Moment hierarchy for the spin-1/2 XY model on a modulated square lattice, J = (0.4, 0.6, 1, 0.8)

Spins 1/2 with Pauli matrices X, Y, Z sit on an infinite square lattice with a periodic pattern of couplings. Its 2D cell has eight sites (A1, A2, B1 to B4, C, D), and B3(0,1) is B3 shifted by (0,1) cells. Each cell's 16 bonds form four symmetry classes:
class 1, J₁ = 0.4: A1–B2, A1–B3(0,1), A2–B1, A2–B4 (making three-site paths)
class 2, J₂ = 0.6: B1–C, B2–C, B3–C, B4–C(−1,0) (making four-arm stars)
class 3, J₃ = 1: B1–D(0,1), B2–D(1,1), B3–D, B4–D (making four-arm stars)
class 4, J₄ = 0.8: A1–B1, A1–B4(1,1), A2–B2(−1,0), A2–B3 (making three-site paths)
H = Σ J (XᵢXⱼ + YᵢYⱼ) counts each bond once. Bound the ground-state energy per site, e.

Bounds and proved ranges are rounded outwards (lower ends down, upper ends up). Gaps and percentages come from the printed numbers.

Let t₁, t₂, t₃, t₄ be the means of ⟨XX + YY⟩ over each class. Then e = 0.2 t₁ + 0.3 t₂ + 0.5 t₃ + 0.4 t₄. Averaged over spin rotations about z, a bond has ⟨XX⟩ = ⟨YY⟩ = t/2. Squares give a first bound. Products are symmetrized, so that anticommuting strings cancel, and a string outside H is bounded by ±1.
Call A1 site 0 and B2, B3(0,1), B1, B4(1,1) sites 1 to 4, with T₁ = X₀X₁+X₀X₂+Y₀Y₁+Y₀Y₂ and T₂ = X₀X₃+X₀X₄+Y₀Y₃+Y₀Y₄. For V = 4.8 + 0.5 T₁ + T₂,
  0 ≤ V² = 23.04 + 4.8 T₁ + 9.6 T₂ + 0.25 T₁² + T₁T₂ + T₂².
On average T₁ = 2t₁, T₂ = 2t₄, T₁² ≤ 12, T₁T₂ ≤ 8 and T₂² ≤ 12, so 9.6 t₁ + 19.2 t₄ ≥ −46.04.
Call B1 site 0 and A2, C, D(0,1), A1 sites 1 to 4, with T₁ = X₀X₁+Y₀Y₁, T₂ = X₀X₂+Y₀Y₂, T₃ = X₀X₃+Y₀Y₃ and T₄ = X₀X₄+Y₀Y₄. For V = 4.9 + 0.5 T₁ + 0.8 T₂ + 0.8 T₃ + T₄,
  0 ≤ V² = 24.01 + 4.9 T₁ + 7.84 T₂ + 7.84 T₃ + 9.8 T₄ + 0.25 T₁² + 0.8 T₁T₂ + 0.8 T₁T₃ + T₁T₄ + 0.64 T₂² + 1.28 T₂T₃ + 1.6 T₂T₄ + 0.64 T₃² + 1.6 T₃T₄ + T₄².
On average T₁ = t₁, T₂ = t₂, T₃ = t₃, T₄ = t₄, T₁² ≤ 4, T₁T₂ ≤ 2, T₁T₃ ≤ 2, T₁T₄ ≤ 2, T₂² ≤ 4, T₂T₃ ≤ 2, T₂T₄ ≤ 2, T₃² ≤ 4, T₃T₄ ≤ 2 and T₄² ≤ 4, so 4.9 t₁ + 7.84 t₂ + 7.84 t₃ + 9.8 t₄ ≥ −48.29.
Call D site 0 and B3, B4, B1(0,−1), B2(−1,−1) sites 1 to 4, with T₁ = X₀X₁+X₀X₂+X₀X₃+X₀X₄+Y₀Y₁+Y₀Y₂+Y₀Y₃+Y₀Y₄. For V = 6.3 + T₁,
  0 ≤ V² = 39.69 + 12.6 T₁ + T₁².
On average T₁ = 4t₃ and T₁² ≤ 40, so 50.4 t₃ ≥ −79.69.
Multiplying by 0.001302, 0.03827 and 0.003968 and adding gives e ≥ −2.22422 + R, with the remainder R = −0.00003 t₁ − 0.00004 t₂ − 0.00003 t₃ − 0.00005 t₄ (rounded away from zero). Since t₁ ≤ 2, t₂ ≤ 2, t₃ ≤ 2 and t₄ ≤ 2, R ≥ −0.0003. So e ≥ −2.2246.

Any state bounds e from above. These repeat a unit along the given cell vectors, perhaps with commuting or disjoint gates on top, so that interval arithmetic can evaluate them on the infinite lattice.
optimized unit | repeated by | e ≤
eight unentangled spins | (1,0) (0,1) | −1.4 + 10⁻⁶
eight spins with 16 commuting gates exp(−iθSᶻSᶻ), one a bond, in local axes | (1,0) (0,1) | −1.5214
one 16-site cluster | (1,1) (1,−1) | −1.5042
one 16-site cluster joined by three 4-site gates | (1,1) (1,−1) | −1.5344

The matrix ⟨P†Q⟩ over any list of operators is positive semidefinite in every state. A ground state averaged over symmetries keeps its energy, so entries can be equated under translations and 4 point operations, and many vanish or coincide by spin symmetries and time reversal. Optimizing over the remaining entries, or moments, is a semidefinite program, whose dual certificate is verified in interval arithmetic. Lists are centred on A1, B1, C and D, with 1 included, and reach is the sum of an operator's sites' distances from the centre, in bonds. For example, with A1, B2, B1, B3(0,1) as sites 0 to 3, the matrix's real part includes
P \ Q | X₀ | X₁ | X₂ | iZ₀Y₂ | iZ₀Y₃
X₀ | 1 | (1/2)t₁ | (1/2)t₄ | (1/2)t₄ | (1/2)t₁
X₁ | (1/2)t₁ | 1 | ⟨X₁X₂⟩ | 0 | 0
X₂ | (1/2)t₄ | ⟨X₁X₂⟩ | 1 | −⟨Z₀Z₂⟩ | 0
iZ₀Y₂ | (1/2)t₄ | 0 | −⟨Z₀Z₂⟩ | 1 | ⟨Y₂Y₃⟩
iZ₀Y₃ | (1/2)t₁ | 0 | 0 | ⟨Y₂Y₃⟩ | 1

rung | operators added (how many at each centre) | moments | e ≥ | relative gap to −1.5344 | uncertified t₁, t₂, t₃, t₄ | seconds
1 | X, Y, Z to reach 1 (15+15+15+15); H's own bond strings to reach 1 (8+8+8+8) | 28 | −1.9800 | 29% | −1.41, −1.41, −1.41, −1.41 | <0.1
2 | X, Y, Z to reach 2 (39+39+39+39) | 92 | −1.9800 | 29% | −1.41, −1.41, −1.41, −1.41 | <0.1
3 | other Pauli strings on bonds to reach 1 (28+28+28+28) | 92 | −1.6673 | 8.7% | −1.08, −1.18, −1.19, −1.26 | <0.1
4 | products of spins two steps apart to reach 2 (126+126+126+126) | 894 | −1.6199 | 5.6% | −1.04, −1.14, −1.15, −1.23 | 0.6
5 | three-spin products to reach 2 (162+162+162+162) | 894 | −1.6115 | 5.0% | −1.04, −1.14, −1.15, −1.22 | 0.6
6 | X, Y, Z to reach 3 (75+75+75+75); H's own bond strings to reach 3 (32+32+32+32); other Pauli strings on bonds to reach 3 (112+112+112+112) | 3588 | −1.5899 | 3.6% | −1.03, −1.12, −1.14, −1.20 | 14
Three-spin products live on connected triples.

Starting from rung 5's −1.6115, each group of operators is either dropped or extended by one shell, and the extensions' gains were used to choose rung 6:
operators | e ≥ if dropped | next reach (how many) | moments | e ≥ if extended
X, Y, Z | −1.6115 | 3 (75+75+75+75) | 2578 | −1.5959
H's own bond strings | −1.6115 | 3 (32+32+32+32) | 1466 | −1.6110
other Pauli strings on bonds | −1.6139 | 3 (112+112+112+112) | 2444 | −1.6050
products of spins two steps apart | −1.6559 | not run | – | –
three-spin products | −1.6199 | 3 (486+486+486+486) | 3048 | −1.6011
Dropping products of spins two steps apart costs most, 0.0444 or 58% of that rung's gap. Of the extensions that were run, that of X, Y, Z gains most, 0.0156 or 20% of that rung's gap. Adding other Pauli strings on bonds gained 0.3127 at first, but only 0.0024 of that is lost by dropping them now.

Rung 6 raises the −2.2246 worked out above to −1.5899, with a separate certificate that isn't printed. So −1.5899 ≤ e ≤ −1.5344, which is 0.1344 to 0.1899 below the unentangled state's −1.4. Quantum Monte Carlo on 800 sites at temperature 1/10 gives an uncertified −1.5482 ± 0.0004, 75% of the way from the lower bound to the upper. Minimizing and maximizing a mean under rung 5 and e ≤ −1.5344 bounds it too.
symmetry-averaged mean | rung 6, uncertified | best trial state | proved range
t₁ | −1.029 | −0.967 | −1.291 to −0.617
t₂ | −1.118 | −1.062 | −1.196 to −0.823
t₃ | −1.135 | −1.120 | not run
t₄ | −1.202 | −1.157 | −1.385 to −0.923
XX on A1–C (2 steps) | 0.485 | not run | 0.269 to 0.587
XX on A1–D(0,1) (2 steps) | 0.470 | not run | 0.289 to 0.576
XX on A1–B3 (3 steps) | −0.462 | not run | −0.716 to 0.005
XX on A1–B1(1,0) (3 steps) | −0.464 | not run | not run
XX on A1–A1(1,0) (4 steps) | 0.479 | not run | not run

At other values of J₁, rung 5 and a state with commuting gates, its repeating unit and angles chosen afresh for each row, give these bounds, beside the rung's uncertified means:
J₁ | e ≥ | e ≤ | relative gap | t₁ | t₂ | t₃ | t₄ | XX on A1–C
−0.2 | −1.3491 | −1.2570 | 7.3% | −0.60 | −1.08 | −1.09 | −1.35 | 0.42
0 | −1.4220 | −1.3370 | 6.4% | −0.83 | −1.11 | −1.13 | −1.32 | 0.46
0.2 | −1.5118 | −1.4258 | 6.0% | −0.95 | −1.13 | −1.14 | −1.27 | 0.48
0.6 | −1.7184 | −1.6226 | 5.9% | −1.10 | −1.14 | −1.15 | −1.18 | 0.50
0.8 | −1.8307 | −1.7285 | 5.9% | −1.14 | −1.14 | −1.15 | −1.14 | 0.50
1.2 | −2.0663 | −1.9512 | 5.9% | −1.21 | −1.13 | −1.14 | −1.07 | 0.49